Blume–Capel model on the checkerboard lattice, with J₁, J₂, J₂′, J₃, h and D

The infinite checkerboard lattice consists of the integer points (x, y) with x + y odd, with metric R² = x² + y². Only symmetries that also keep the grid of points with x and y both even count. Each site has a spin S = 0 or ±1, and H = Σ J SᵢSⱼ + Σ D Sᵢ² − Σ h Sᵢ, counting each pair once, with couplings labelled by symmetry class.

class | R² | example | pairs per site
1 | 2 | (1,0) to (0,1) | 2
2 | 4 | (−1,0) to (1,0) | 1
2′ | 4 | (0,1) to (2,1) | 1
3 | 8 | (−1,0) to (1,2) | 2

Bound the ground-state energy per site, E₀, for (J₁, J₂, J₂′, J₃, h, D) = (12, −7, 13, 13, 41, 8), (−5, 5, 1, 4, 13, −1) and (12, 12, 7, 11, 125, 13).

With spatial averages M = ⟨S⟩, Q = ⟨S²⟩ and C = ⟨SᵢSⱼ⟩, the energy per site is E = 2J₁C₁ + J₂C₂ + J₂′C₂′ + 2J₃C₃ − hM + DQ. An inequality that holds in every state of a small cluster can be averaged over all the cluster's symmetry images. That makes it a linear constraint on these moments in any configuration, periodic or not. Below, a, b, c, … are the values on a cluster's sites, in order, and brackets give the classes of their pairs. Each step adds a constraint that the last optimum violates, and minimizes E again. The steps were picked from a wider search, with the final certificate known.

For (12, −7, 13, 13, 41, 8), E = −41M + 8Q + 24C₁ − 7C₂ + 13C₂′ + 26C₃. Term by term, E ≥ −111 at the moments (M, Q, C₁, C₂, C₂′, C₃) = (1, 0, −1, 1, −1, −1).
On the site a (1,0), the integer N = a has ⟨N⟩ = M and ⟨N²⟩ = Q, so N(N−1) ≥ 0 gives L₁ = −M + Q ≥ 0. It was −1 at the last optimum; now linear programming gives E ≥ −103 at (1, 1, −1, 1, −1, −1).
On (−1,0), (1,2) [in class 3], (a+b)(a+b−1) ≥ 0 gives L₂ = −M + Q + C₃ ≥ 0. It was −1; now E ≥ −77 at (1, 1, −1, 1, −1, 0).
On (1,0), (0,1) [in class 1], (a+b)(a+b−1) ≥ 0 gives L₃ = −M + Q + C₁ ≥ 0. It was −1; now E ≥ −62 at (0, 1, −1, 1, −1, −1).
On the right triangle a (1,0), b (0,1), c (2,1) [ab, ac in class 1; bc in 2′], (a+2b+2c)(a+2b+2c−1) ≥ 0 gives L₄ = −5M + 9Q + 8C₁ + 8C₂′ ≥ 0. It was −7; now E ≥ −405/8 at (0, 1, −1, 1, −1/8, −1).
On (0,−1), (1,0), (2,1) [ab, bc in 1; ac in 3], (2a+b+2c)(2a+b+2c−1) ≥ 0 gives L₅ = −5M + 9Q + 8C₁ + 8C₃ ≥ 0. It was −7; now E ≥ −48 at (7/11, 1, −4/11, 1, −4/11, −4/11).
On the sites of L₂, −a − b + ab ≥ −1 in all 3² states, so L₆ = 1 − 2M + C₃ ≥ 0. It was −7/11; now E ≥ −41 at (0, 1, −1/8, 1, −1, −1).
On the sites of L₅, (3a+b+3c)(3a+b+3c−1) ≥ 0 gives L₇ = −7M + 19Q + 12C₁ + 18C₃ ≥ 0. It was −1/2; now E ≥ −1021/25 at (1/25, 1, −9/50, 1, −23/25, −23/25).
On the sites of L₅, ab + ac + bc ≥ −1 in all 3³ states, so L₈ = 1 + 2C₁ + C₃ ≥ 0. It was −7/25; now E ≥ −39 at (1/13, 1, −1/13, 1, −1, −11/13).
On (0,1), (2,1) [in class 2′], (a+b)(a+b−1) ≥ 0 gives L₉ = −M + Q + C₂′ ≥ 0. It was −1/13; now E ≥ −38 at (1/5, 1, −1/5, 1, −4/5, −3/5).
The certificate is E + 38 = 14L₆ + 12L₈ + 13L₉ + 5(1 − Q) + 7(1 − C₂), in which no term is negative. From above, a search of periodic cells suggests S = −1 at (1,0), (3,0), (0,1), (0,3); otherwise S = +1, with periods (4,0), (0,4) (8-site 2×2 cell). Per cell SᵢSⱼ sums to 0 over 16, 8 over 8, −8 over 8 and −16 over 16 pairs, and the moments are (0, 1, 0, 1, −1, −1), so E₀ = −38.
Relative to the ordering energy (a uniformly random configuration’s energy minus this one’s), 16/3 + 38 = 130/3, the gap went 168%, 150%, 90%, 55%, 29%, 23%, 6.9%, 6.6%, 2.3%, 0, and dropping one constraint reopens it to 22% (L₆), 6.6% (L₈) or 2.3% (L₉). The simpler choice of S = −1 where y ≡ 0 mod 3; otherwise S = +1 (6-site cell) has moments (1/3, 1, −1/3, 1/3, 1/3, −1/3), so the certificate's nonzero terms are L₉ = 1 and 1 − C₂ = 2/3, and it lies 13·1 + 7·(2/3) = 53/3 above the lower bound.

For (−5, 5, 1, 4, 13, −1), E = −13M − Q − 10C₁ + 5C₂ + C₂′ + 8C₃. With L₁ to L₉, E ≥ −25 at (0, 1, 1, −1, −1, −1).
On the sites of L₅, −ab + ac − bc ≥ −1 in all 3³ states, so L₁₀ = 1 − 2C₁ + C₃ ≥ 0. It was −2; now E ≥ −21 at (1, 1, 1, −1, 0, 1).
On (−1,0), (1,0) [in class 2], (a+b)(a+b−1) ≥ 0 gives L₁₁ = −M + Q + C₂ ≥ 0. It was −1; now E ≥ −16 at (1, 1, 1, 0, 0, 1).
On the sites of L₁₁, −a − b + ab ≥ −1 in all 3² states, so L₁₂ = 1 − 2M + C₂ ≥ 0. It was −1; now E ≥ −15 at (0, 1, 0, −1, −1, −1).
On the square a (−1,0), b (1,0), c (−1,2), d (1,2) [ab, cd in 2; ac, bd in 2′; ad, bc in 3], N = a+b+c+d has ⟨N⟩ = 4M and ⟨N²⟩ = 4Q + 4C₂ + 4C₂′ + 4C₃, so N(N−1) ≥ 0 gives L₁₃ = −M + Q + C₂ + C₂′ + C₃ ≥ 0. It was −2; now E ≥ −13 at (1/2, 1, 1/2, 0, −1/2, 0).
The certificate is E + 13 = 2L₆ + 5L₁₀ + 4L₁₂ + L₁₃ + 2(1 − Q). Take S = −1 at (1,0), (0,1), (2,1), (1,2); otherwise S = +1, with periods (4,0), (0,4) (8-site 2×2 cell). Per cell SᵢSⱼ sums to 0 over 16, −8 over 8, 8 over 8 and −16 over 16 pairs, and the moments are (0, 1, 0, −1, 1, −1), so E₀ = −13.
Relative to the ordering energy, −2/3 + 13 = 37/3, the gap went 97%, 65%, 24%, 16%, 0, and dropping one constraint reopens it to 11% (L₆), 81% (L₁₀), 24% (L₁₂) or 16% (L₁₃). The simpler choice of S = +1 everywhere has moments (1, 1, 1, 1, 1, 1), so the certificate's nonzero term is L₁₃ = 3, and it lies 3 above the lower bound.

For (12, 12, 7, 11, 125, 13), E = −125M + 13Q + 24C₁ + 12C₂ + 7C₂′ + 22C₃. With L₁ to L₁₃, E ≥ −78 at (1, 1, 0, 1, 0, 1).
On the sites of L₃, −a − b + ab ≥ −1 in all 3² states, so L₁₄ = 1 − 2M + C₁ ≥ 0. It was −1; now E ≥ −56 at (1/2, 1/2, 0, 0, 0, 0).
On the square a (0,−1), b (−1,0), c (1,0), d (0,1) [ab, ac, bd, cd in 1; ad, bc in 2], N = a+b+c+d has ⟨N⟩ = 4M and ⟨N²⟩ = 4Q + 8C₁ + 4C₂, so (N−2)(N−3) ≥ 0 gives L₁₅ = 3 − 10M + 2Q + 4C₁ + 2C₂ ≥ 0. It was −1; now E ≥ −55 at (3/4, 3/4, 1/2, 1/2, 0, 1/2).
On the centred square a (0,−1), b (2,−1), c (1,0), d (0,1), e (2,1) [ac, bc, cd, ce in 1; ad, be in 2; ab, de in 2′; ae, bd in 3], N = a+b+c+d+e has ⟨N⟩ = 5M and ⟨N²⟩ = 5Q + 8C₁ + 4C₂ + 4C₂′ + 4C₃, so (N−3)(N−4) ≥ 0 gives L₁₆ = 12 − 35M + 5Q + 8C₁ + 4C₂ + 4C₂′ + 4C₃ ≥ 0. It was −5/2; now E ≥ −405/8 at (3/4, 3/4, 1/2, 1/2, 5/8, 1/2).
The certificate is E + 405/8 = 4L₁ + 15L₆ + (19/4)L₁₂ + (19/2)L₁₄ + (1/8)L₁₅ + (7/4)L₁₆. Take S = 0 at (3,0), (−2,1), (0,1), (3,2); otherwise S = +1, with periods (4,4), (4,−4) (16-site 2√2×2√2 cell). Per cell SᵢSⱼ sums to 16 over 32, 8 over 16, 10 over 16 and 16 over 32 pairs, which matches the optimum, so E₀ = −405/8.
Relative to the ordering energy, 26/3 + 405/8 = 1423/24, the gap went 46%, 9.1%, 7.4%, 0, and dropping one constraint reopens it to 2.7% (L₁), 15% (L₆), 4.0% (L₁₂), 4.0% (L₁₄), 0.21% (L₁₅) or 7.4% (L₁₆). For general couplings the multipliers are (h + D − 4J₁ − 2J₂ − 2J₂′ − 4J₃)/2 on L₁, 2J₃ − J₂′ on L₆, (2h − 8J₁ − 3J₂′ − 8J₃ − 2D)/4 on L₁₂, (2h − 4J₁ − 4J₂ − 3J₂′ − 8J₃ − 2D)/2 on L₁₄, (8J₁ + 4J₂ − J₂′ + 8J₃ − 2h + 2D)/8 on L₁₅ and J₂′/4 on L₁₆. Varying h alone, the proof holds for 117 ≤ h ≤ 251/2. Above 251/2 the structure is beaten by S = 0 where 2x − y ≡ 0 mod 5; otherwise S = +1 (10-site √5×√5 cell), with moments (4/5, 4/5, 3/5, 3/5, 3/5, 3/5).

The searches whose results were kept took 0.3 s.